The spinless Salpeter equation for a particle of mass 1 in the sech well

In the continuum in three dimensions (ħ = c = 1), H = √(p² + 1) + V(r), with V = −0.4 sech(0.4r). Bound the lowest level E for ℓ = 0 and 1. Gaps are relative to the binding energy below 1.

Bounds are rounded outwards (lower ones down, upper ones up). Gaps and other percentages come from the printed numbers.

Two local substitutes for the root give lower bounds. One is Herbst's inequality, which in the sector ℓ is |p| ≥ C/r with C = 2Γ(ℓ/2 + 1)²/Γ(ℓ/2 + ½)². It's applied after √(p² + 1) ≥ s|p| + √(1 − s²) for any s in [0, 1]. The other uses that the square root is operator monotone: for any φ(r), 1 + p² ≥ M = 1 + φ′ + (2ℓ + 2)φ/r − φ², so H ≥ V + √M if M ≥ 0. From above, the root lies below each tangent (1 + p² + μ²)/(2μ), which gives a Schrödinger operator, and Ritz's method can take it exactly in momentum space. All bounds are proved in interval arithmetic. Brackets show the gap to the best bound on the other side.

For ℓ = 0, where the binding energy is about 0.135 (uncertified):
- With C = 2/π and s = 0.35, V + 0.35C/r ≥ −0.1915, with its minimum at r ≈ 1.7, and the mass adds about 0.9367, so E ≥ 0.745 (89%).
- φ = 4.9r/(25 + r²) gives M = 1 + 14.7/(25 + r²) − 33.81r²/(25 + r²)² and E ≥ 0.8601 (3.9%), tightest at r ≈ 0 and 2.9.
- φ = 3r/(25 + r²) + 0.5r/(5 + r) gives M = 1 + 1.5/(5 + r) + 9/(25 + r²) − 0.5r/(5 + r)² − 0.25r²/(5 + r)² − 3r²/((5 + r)(25 + r²)) − 15r²/(25 + r²)² and E ≥ 0.8641 (0.91%), tightest at r ≈ 2.3.
- The best φ solves a Klein–Gordon problem: a validated node count shows 1 + p² ≥ max(0.865 − V, 0)², so E ≥ 0.86500 (0.25%).
- The nonrelativistic tangent μ = 1 adds 1 to the level of p²/2 + V, at most −0.127173, so E ≤ 0.87283 (5.8%).
- The tangent μ = 1.094 adds about 1.004038 to the level of p²/2.188 + V, at most −0.135304, so E ≤ 0.86874 (2.8%).
- The radial function e^(−0.46r) has ⟨V⟩ ≈ −0.222618 and ⟨p²⟩ = 0.2116, so Jensen's inequality would put its kinetic term below 1.100728. Its momentum density, ∝ p²/(p² + 0.2116)⁴, gives about 1.093414, so E ≤ 0.87080 (4.3%).
- Polynomials of 4, 6 and 8 terms times e^(−r) give E ≤ 0.8654976, 0.8653340 and 0.8653329 (0.8 s).
So 0.86500 ≤ E ≤ 0.8653329, a gap of 0.25%. The last Ritz step gained 0.33% of that.

For ℓ = 1, where the binding energy is about 0.0253 (uncertified):
- With C = π/2 and s = 0.43, V + 0.43C/r ≥ 0, with its minimum at r → ∞, and the mass adds about 0.90283, so E ≥ 0.9028 (284%).
- φ = 4.4r/(25 + r²) gives M = 1 + 22/(25 + r²) − 28.16r²/(25 + r²)² and E ≥ 0.9699 (19%), tightest at r ≈ 5.0.
- φ = 3.5r/(25 + r²) + 0.214r/(5 + r) gives M = 1 + 1.07/(5 + r) + 17.5/(25 + r²) − 0.214r/(5 + r)² − 0.045796r²/(5 + r)² − 1.498r²/((5 + r)(25 + r²)) − 19.25r²/(25 + r²)² and E ≥ 0.9735 (4.7%), tightest at r ≈ 1.2 and 6.4.
- The best φ gives E ≥ 0.97454 (0.62%).
- The nonrelativistic tangent μ = 1 adds 1 to the level of p²/2 + V, at most −0.019259, so E ≤ 0.98075 (25%).
- The tangent μ = 1.087 adds about 1.003482 to the level of p²/2.174 + V, at most −0.026039, so E ≤ 0.97745 (12%).
- The radial function r e^(−0.44r) has ⟨V⟩ ≈ −0.113698 and ⟨p²⟩ = 0.1936, so Jensen's inequality would put its kinetic term below 1.092521. Its momentum density, ∝ p⁴/(p² + 0.1936)⁶, gives about 1.089015, so E ≤ 0.97532 (3.1%).
- Polynomials of 4, 6 and 8 terms times r e^(−0.6r) give E ≤ 0.9747200, 0.9747026 and 0.9746974 (1.1 s).
So 0.97454 ≤ E ≤ 0.9746974, a gap of 0.62%. The last Ritz step gained 3.3% of that.

The step from ℓ = 0 to ℓ = 1 is therefore between 0.10920 and 0.10970.